Temple's bound with a proved gap for a C₈H₆ non-Kekulé diradical with two squares in the Hubbard model

The molecule is C₈H₆, with the SMILES [CH2]C1=C2C(=C1)C=C2[CH2]. Its eight carbons, numbered in that order, have one π orbital each, and the nine bonds are 1–2–3–4–5, 6–7–8, 2–5, 3–7 and 4–6. The Hamiltonian is H = −t Σ hᵢⱼ + U Σ nᵢ↑nᵢ↓, where hᵢⱼ = Σσ (c†ᵢσ cⱼσ + h.c.) hops along a bond. Here t = 1 and U = 0.75, so energies are in units of t.

With eight π electrons and total spin 0, this finite lattice model has 1,764 multiplets, with energies E₀ ≤ E₁ ≤ …. We bound E₀ from both sides, using only products of the Hamiltonian with vectors.

Bounds are rounded outwards: lower ones (including Temple's ρ) down, and upper ones (the mean energies) up. Differences and percentages come from the printed numbers.

Temple's inequality says that a state with mean energy m and variance σ² gives E₀ ≥ m − σ²/(ρ − m), provided that m < ρ ≤ E₁. It follows from ⟨(H − E₀)(H − ρ)⟩ ≥ 0. A Ritz value for E₁ is an upper bound, so it can't serve as ρ. But the repulsion is positive, so no level Eⱼ falls as U grows, and at U = 0 all are known. The Hückel levels are ±2.5243, ±1.4142, ±0.7923 and 0 (twice). Listing their occupations from the lowest up, the free singlets begin:

level | occupations | energy
E₀–E₂ | 22211, 2222, 22202 | −9.4616
E₃–E₆ | 222101, 222011, 22112, … | −8.6693
E₇–E₁₀ | 2221001, 2220101, 21212, … | −8.0474
E₁₁–E₁₆ | 222002, 221111, 221201, … | −7.8770
E₁₇–E₂₆ | 2220011, 2211101, 2212001, … | −7.2551

The free E₁ gives ρ = −9.462, but at U = 0.75 the best trial state has m = −8.0893458, which is above it. So start from E₁₇ ≥ −7.256 and raise U in steps, with the start and the steps planned from the numerical low spectrum up to the final U. Eⱼ ≥ x means that at most j levels lie below x, so finding i of them in a window under x leaves at most j − i below the window, there and at all larger U. Residuals verify each value to 10⁻⁴ (0.02 s in all, without the planning).

U | known | eigenvalues found below that | conclusion
0.2 | E₁₇ ≥ −7.256 | −7.3671, −7.4370, −7.4407, −7.4682, −7.4847, −7.4853, −7.6067, −7.6252, −7.6299, −7.6726 | E₇ ≥ −7.673
0.45 | E₇ ≥ −7.673 | −7.6961, −7.7329, −7.7888, −7.8675 | E₃ ≥ −7.868
0.75 | E₃ ≥ −7.868 | −7.8874, −8.02092 | E₁ ≥ −8.022

So ρ = −8.022 is valid at U = 0.75, whereas such a chain from E₇ or E₁₁ is estimated to end near −8.39 or −8.29. The trial states are Lanczos vectors grown from the best combination of the three lowest free singlets, which has Σ⟨nᵢ↑nᵢ↓⟩ = 1.953, and so m ≈ −9.4616 + 0.75×1.953. The tridiagonal matrix begins with −8.00, −3.03, −2.01, 0.25, 1.62 on its diagonal and 0.60, 2.34, 2.87, 3.71 beside it. Lehmann's bound is Temple's for the vector of the same Krylov space that makes it highest. Widths are shares of the 0.0933 that m gains in all.

Lanczos steps | m ≥ E₀ | σ² | ρ − m | Temple | width | Lehmann | width
0 | −7.996 | 0.361 | −0.026 | no bound | – | no bound | –
1 | −8.0684 | 0.0764 | 0.0464 | −9.72 | 1770% | −9.49 | 1524%
2 | −8.0836 | 0.0248 | 0.0616 | −8.49 | 436% | −8.38 | 318%
3 | −8.087 | 0.00755 | 0.065 | −8.21 | 132% | −8.169 | 88%
4 | −8.088 | 0.00255 | 0.066 | −8.127 | 42% | −8.115 | 29%
6 | −8.0889 | 0.00113 | 0.0669 | −8.106 | 18% | −8.0956 | 7.2%
8 | −8.0892 | 0.000378 | 0.0672 | −8.0949 | 6.1% | −8.0917 | 2.7%
10 | −8.089339 | 0.000042 | 0.067339 | −8.08997 | 0.68% | −8.08972 | 0.41%
12 | −8.0893458 | 0.0000037 | 0.0673458 | −8.089401 | 0.059% | −8.089382 | 0.039%

Taking E₀ ≈ −8.0893458, after two steps the upper bound is off by 0.0057 and Temple's by 0.40. The inequality allows the admixed states to sit at ρ, 0.0673 above E₀, while their typical excitation energy σ²/(m − E₀) is 0.0248/0.0057 ≈ 4.4. Temple's last bound is −8.089401, and Lehmann's best gives −8.089382 ≤ E₀ ≤ −8.0893458. This singlet is nondegenerate, with the next at least 0.0673458 higher.